Casimir inequalities for the spin-½ Heisenberg ladder with decorated rungs

Each cell n ∈ ℤ has spins aₙ, bₙ and cₙ of length ½ (ħ = 1), and

H = Σₙ [aₙ·aₙ₊₁ + cₙ·cₙ₊₁ + 2 (aₙ·bₙ + bₙ·cₙ)].

Bound the ground-state energy per cell, e, in exact rationals by adding angular momenta.

Bounds and percentage ranges are rounded outwards (lower ends down, upper ends up), but a fraction's decimal after ≈ is rounded to the nearest. The gap and percentages come from the printed bounds.

Averaged over n, let x = ⟨aₙ·aₙ₊₁ + cₙ·cₙ₊₁⟩/2 and y = ⟨aₙ·bₙ + bₙ·cₙ⟩/2, so that e = 2x + 4y. A block here is two groups of spins, with one coupling inside each and one between them. The pairs in a group of total length A add up to [A(A + 1) − Σs(s + 1)]/2, and groups of lengths A ≥ B have a scalar product in [−B(A + 1), AB]. A block's lowest level, averaged over its images under the lattice's symmetries, is a linear inequality on the means, and a linear program combines these.

Single bonds give x ≥ −3/4 and y ≥ −3/4, so e ≥ −3/2 − 3 = −9/2 = −4.5.

Blocks of three spins:
- a₁·(b₁ + a₂) ≥ −½×(1 + 1), so x + y ≥ −1 (the last optimum had −3/2).
- b₁·(a₁ + c₁) ≥ −½×(1 + 1), so y ≥ −1/2 (was −3/4).
Then e = 2(x + y) + 2y ≥ −2 − 1 = −3. An optimal point is x = −1/2, y = −1/2.

Blocks of four spins:
- a₂·(a₁ + b₂ + a₃) ≥ −½×(3/2 + 1), so 2x + y ≥ −5/4 (was −3/2).
Then e = (2x + y) + 3y ≥ −5/4 − 3/2 = −11/4 = −2.75. An optimal point is x = −3/8, y = −1/2. Such blocks of five or six gain nothing in x and y alone.

All two-group blocks of up to six among seven consecutive spins (ordered a₁, b₁, c₁, a₂, …), with 10 unknowns, stay at −11/4.

From above, take products of blocks in which two groups at full length are coupled to their least total spin. The projection theorem gives the moments, and a bond between blocks has their product. Periods of 1, 2 and 3 cells were searched.
- Single spins, repeated every two cells: point a₁, c₁, b₂ up and b₁, a₂, c₂ down. Then x = −1/4 and y = −1/4, so e ≤ −3/2 = −1.5.
- Pairs, repeated every two cells: couple a₁ with a₂ to a singlet, so that ⟨a₁·a₂⟩ = −3/4; likewise b₁ with c₁; likewise b₂ with c₂. Then x = (−3/4 + 3×0)/4 = −3/16 and y = (2×0 − 2×3/4)/4 = −3/8, so e ≤ −15/8 = −1.875.
- Up to five spins, repeated every two cells: couple a₁ + c₁ (spin 1) with b₁ to total spin ½, pointing up, so that, for example, ⟨a₁·b₁⟩ = −1/2, ⟨aᶻ₁⟩ = 1/3 and ⟨bᶻ₁⟩ = −1/6; likewise a₂ + c₂ with b₂, pointing down. Then x = −1/9 and y = −1/2, so e ≤ −20/9 ≈ −2.2222.

Numerically, weighted clusters of 13 spins certify e ≥ −2.515 (0.9 s for the best cluster tried), and a matrix-product state of bond dimension 32 certifies e ≤ −2.472 (1 s). The gap between the rational bounds −11/4 and −20/9 is 0.528, about 21% of |e| ≈ 2.472. By the numerical bounds, the rational lower bound's own error is 44 to 53% of that gap.

The matrix-product state has x = −0.272 and y = −0.482 (uncertified). Its excess over −11/4 is the sum of each inequality's slack times its multiplier:

inequality | slack | multiplier | product
2x + y ≥ −5/4 | 0.224 | 1 | 0.224
y ≥ −1/2 | 0.018 | 3 | 0.054

These products, from the rounded means, add up to 0.278.

With coupling J on the y bonds, e = 2x + 2Jy. Other blocks then matter too:
- a₂·(a₁ + a₃) ≥ −½×(1 + 1), so x ≥ −1/2.

J | optimal x, y | e ≥
0 to 1/2 | −1/2, −1/4 | −1 − (1/2)J
1/2 to 4 | −3/8, −1/2 | −3/4 − J